Proving Temple's hypothesis for ¹A′, ³A′ and ³A″ in BeH₂⁴⁺ (triangle with sides R and 3R/2 at 90°, R = 1.25 bohr)

Two electrons move in the continuum around fixed nuclei: H(1) is a distance R from Be and H(2) is 3R/2 from it, at an angle of 90°, where R = 1.25. In atomic units Ĥ = h₁ + h₂ + 1/r₁₂, with h = −∇²/2 − 1/r_H(1) − 4/r_Be − 1/r_H(2). Energies omit the nuclear repulsion, 4/1.25 + 4/1.875 + 1/2.253 ≈ 5.777. The point group is Cs, with H(1) at (1.09, 0, 0), Be at (−0.11, −0.36, 0) and H(2) at (−0.65, 1.44, 0). In each of the sectors ¹A′ (totally symmetric), ³A′ and ³A″ (transforming like z), the levels are E₀ ≤ E₁ ≤ …, with each multiplet counted once. How much repulsion must a bound on E₁ keep for Temple's inequality to bound E₀?

Bounds are rounded outwards (lower ones and ρ down, upper ones up). Gaps and widths come from the printed numbers, and the gaps are rounded up.

For a normalized ψ of K symmetrized correlated Gaussians, λ = ⟨Ĥ⟩ is an upper bound and r = (Ĥ − λ)ψ is the residual. If λ < ρ ≤ E₁, then (Ĥ − E₀)(Ĥ − ρ) ≥ 0, which gives Temple's E₀ ≥ λ − ‖r‖²/(ρ − λ). Even with half its kinetic energy, h is certified to stay above −18.5. So with T the electrons' kinetic energy and any s > 0, Ĥ + c ≥ (T + s)/2 for c = 37 + s/2. Dividing the product by Ĥ + c discounts the residual's short wavelengths, and gives the weighted bound E₀ ≥ λ − μ(ρ + c)/(ρ − λ) for a certified μ ≥ 2⟨r|(T + s)⁻¹|r⟩. Both norms are rounded up far enough to cover the rounding of λ.

The states of h below −1.39 are counted by the eigenvalues above 1 of its Birman–Schwinger kernel. Expanding that in 1518 Sturmians, with a bound on the rest, shows that eigenvalue number 15 is at most 0.942, so there are only 14: 10×a′ + 4×a″. Gaussian orbitals |i⟩ approximate those, and 11×a′ + 4×a″ more allow for correlation. Bounds on their residuals prove h ≥ Σ eᵢ|i⟩⟨i| − 1.39(1 − P), where P projects on all 29. These are the main ones used below, with their radius about the centre of charge, their mean inverse distance from each kind of centre (which shows where they sit) and their e:

orbital | √⟨r²⟩ | ⟨1/r_H(1)⟩ | ⟨1/r_Be⟩ | ⟨1/r_H(2)⟩ | e
1a′ | 0.567 | 0.81 | 4.00 | 0.53 | −9.340
2a′ | 1.20 | 1.40 | 1.07 | 0.56 | −3.761
3a′ | 1.30 | 0.70 | 0.97 | 0.87 | −3.407
1a″ | 1.27 | 0.69 | 1.06 | 0.50 | −3.157
4a′ | 1.6 | 0.55 | 1.07 | 0.43 | −2.942
5a′ | 1.9 | 0.57 | 0.70 | 1.04 | −2.232
6a′ | 2.1 | 0.65 | 0.63 | 0.52 | −1.935
2a″ | 2.1 | 0.48 | 0.57 | 0.56 | −1.827
3a″ | 2.1 | 0.59 | 0.57 | 0.42 | −1.796
8a′ | 2.5 | 0.55 | 0.54 | 0.38 | −1.733
9a′ | 2.7 | 0.46 | 0.52 | 0.42 | −1.667
4a″ | 2.8 | 0.41 | 0.53 | 0.34 | −1.581

Without repulsion a configuration has its bare energy, the sum of its e. A state with an electron outside P is only known to lie above −9.340 − 1.39 = −10.730, a ceiling on every bound from these orbitals. Bazley's projection restores part of the repulsion: by Cauchy–Schwarz, 1/r₁₂ is at least the operator that is (Q r₁₂ Q)⁻¹ on a set Q of configurations and 0 elsewhere, so that replacement lowers every level. A bound is set either by an eigenvalue of the matrix inside Q or by something left outside. Q starts from the lowest two configurations. Each later step adds the lowest one outside if that holds the bound down, and otherwise the one that gains most at that step. The first few give a certificate: with their bare energies D on a diagonal and a rounded matrix M ≥ Q r₁₂ Q, completing squares in D + M⁻¹ − x leaves as many negative ones as there are eigenvalues below x. That is done with the exact M⁻¹ and shown rounded, without terms under 0.0005, and rounding M and x can leave it a little below the table's row for the same configurations. The conclusions use each table's last row, and not these short certificates. Each table also shows how far below λ the two bounds on E₀ fall with that ρ, rounded up.

¹A′ has 21·22/2 (a′⊗a′) + 8·9/2 (a″⊗a″) = 267 configurations. With K = 128 (15 s), λ = −16.3362337, ‖r‖² = 1.45, s = 10, c = 42 and μ = 4.20×10⁻⁶.

added to Q | its bare energy | ρ set by | ρ | ρ − λ | Temple gap | weighted gap
nothing |  | 1a′ 2a′ | −13.101 | 3.2352337 | 0.449 | 0.0000376
(1a′)² | −9.340 − 9.340 = −18.680 | 1a′ 2a′ | −13.101 | 3.2352337 | 0.449 | 0.0000376
1a′ 2a′ | −9.340 − 3.761 = −13.101 | 1a′ 3a′ | −12.747 | 3.5892337 | 0.404 | 0.0000343
1a′ 3a′ | −9.340 − 3.407 = −12.747 | Q's matrix | −12.289 | 4.0472337 | 0.359 | 0.0000309
1a′ 6a′ | −9.340 − 1.935 = −11.275 | 1a′ 4a′ | −12.282 | 4.0542337 | 0.358 | 0.0000308
1a′ 4a′ | −9.340 − 2.942 = −12.282 | Q's matrix | −12.271 | 4.0652337 | 0.357 | 0.0000308
1a′ 8a′ | −9.340 − 1.733 = −11.073 | Q's matrix | −12.261 | 4.0752337 | 0.356 | 0.0000307
all 267 |  | Q's matrix | −12.154 | 4.1822337 | 0.347 | 0.0000300

Dropping the repulsion already gives ρ > λ. For the first three, with x = −12.29:

rows of M | rows of M⁻¹, to four decimals | diagonal of D + M⁻¹ − x
0.549  −0.110  0.035 | 1.8563  0.1602  −0.0423 | −4.5337
−0.110  1.259  −0.060 | 0.1602  0.8098  0.0329 | −0.0012
0.035  −0.060  1.308 | −0.0423  0.0329  0.7672 | 0.3102

The quadratic form is about −4.534(v₁ − 0.035v₂ + 0.009v₃)² + 0.311(v₃ + 0.101v₂)² + 0.0013v₂². Outside Q nothing is below 1a′ 4a′ at −12.282, so E₁ ≥ −12.29, against the table's −12.289.

³A′ has 21·20/2 (a′⊗a′) + 8·7/2 (a″⊗a″) = 238 configurations. With K = 256 (53 s), λ = −12.25599, ‖r‖² = 1.11, s = 10, c = 42 and μ = 1.61×10⁻⁵.

added to Q | its bare energy | ρ set by | ρ | ρ − λ | Temple gap | weighted gap
nothing |  | 1a′ 3a′ | −12.747 | −0.49101 | no bound | no bound
1a′ 2a′ | −9.340 − 3.761 = −13.101 | Q's matrix | −12.343 | −0.08701 | no bound | no bound
1a′ 3a′ | −9.340 − 3.407 = −12.747 | 1a′ 4a′ | −12.282 | −0.02601 | no bound | no bound
1a′ 4a′ | −9.340 − 2.942 = −12.282 | Q's matrix | −12.014 | 0.24199 | 4.59 | 0.00200
1a′ 9a′ | −9.340 − 1.667 = −11.007 | Q's matrix | −11.999 | 0.25699 | 4.32 | 0.00188
1a′ 5a′ | −9.340 − 2.232 = −11.572 | Q's matrix | −11.988 | 0.26799 | 4.15 | 0.00181
3a′ 4a′ | −3.407 − 2.942 = −6.349 | Q's matrix | −11.984 | 0.27199 | 4.09 | 0.00178
all 238 |  | Q's matrix | −11.936 | 0.31999 | 3.47 | 0.00152

In this order it takes three configurations to lift ρ above λ. For the first three, with x = −12.014:

rows of M | rows of M⁻¹, to four decimals | diagonal of D + M⁻¹ − x
1.319  −0.052  −0.086 | 0.7622  0.0269  0.0462 | −0.3248
−0.052  1.369  0.062 | 0.0269  0.7329  −0.0312 | −0.0001
−0.086  0.062  1.383 | 0.0462  −0.0312  0.7273 | 0.4593

The quadratic form is about 0.459(v₃ + 0.101v₁ − 0.068v₂)² − 0.329(v₁ − 0.091v₂)² + 0.0005v₂². Outside Q nothing is below 1a′ 5a′ at −11.572, so E₁ ≥ −12.014.

³A″ has 21·8 (a′⊗a″) = 168 configurations. With K = 256 (80 s), λ = −11.603093, ‖r‖² = 1.14, s = 10, c = 42 and μ = 1.22×10⁻⁵.

added to Q | its bare energy | ρ set by | ρ | ρ − λ | Temple gap | weighted gap
nothing |  | 1a′ 2a″ | −11.167 | 0.436093 | 2.62 | 0.000863
1a′ 1a″ | −9.340 − 3.157 = −12.497 | 1a′ 2a″ | −11.167 | 0.436093 | 2.62 | 0.000863
1a′ 2a″ | −9.340 − 1.827 = −11.167 | 1a′ 3a″ | −11.136 | 0.467093 | 2.45 | 0.000807
1a′ 3a″ | −9.340 − 1.796 = −11.136 | 1a′ 4a″ | −10.921 | 0.682093 | 1.68 | 0.000556
1a′ 4a″ | −9.340 − 1.581 = −10.921 | ceiling | −10.730 | 0.873093 | 1.31 | 0.000437

Dropping the repulsion already gives ρ > λ. For the first three, with x = −10.692:

rows of M | rows of M⁻¹, to four decimals | diagonal of D + M⁻¹ − x
1.260  −0.192  −0.072 | 0.8062  0.0720  0.0283 | −0.9988
−0.192  2.152  −0.004 | 0.0720  0.4711  0.0034 | −0.0039
−0.072  −0.004  2.065 | 0.0283  0.0034  0.4853 | 0.0413

The quadratic form is about −0.999(v₁ − 0.072v₂ − 0.028v₃)² + 0.0421(v₃ + 0.130v₂)² + 0.0006v₂². Outside Q nothing is below 1a′ 4a″ at −10.921, so E₁ ≥ −10.921.

Below, E₀ is enclosed by λ and the smallest gap. Separate Ritz calculations bound E₁ from above. The width of E₀'s enclosure is given relative to the ionization energy (the ion's ground energy, from a separate trial function, less this level's upper bound: −9.338 + 16.336 = 6.998 for ¹A′, −9.338 + 12.255 = 2.917 for ³A′, −9.338 + 11.603 = 2.265 for ³A″).

sector | leading configurations of E₀ → E₁ (uncertified) | E₀ | width | E₁ | E₁ − E₀
¹A′ | (1a′)² (98%) → 1a′ 2a′ (93%) | [−16.3362637, −16.3362337] | 0.00043% | [−12.154, −12.123] | [4.182, 4.214]
³A′ | 1a′ 2a′ (96%) → 1a′ 3a′ (94%) | [−12.25751, −12.25599] | 0.052% | [−11.936, −11.926] | [0.319, 0.332]
³A″ | 1a′ 1a″ (96%) → not identified | [−11.603530, −11.603093] | 0.019% | [−10.73, −10.618] | [0.873, 0.986]

The second Ritz value of ψ's Gaussians, −12.033 in ¹A′, −11.900 in ³A′ and −10.588 in ³A″, is above E₁ and would be a false ρ. The lowest triplet is ³A′, as the same methods give ³A″ ≥ −11.603530.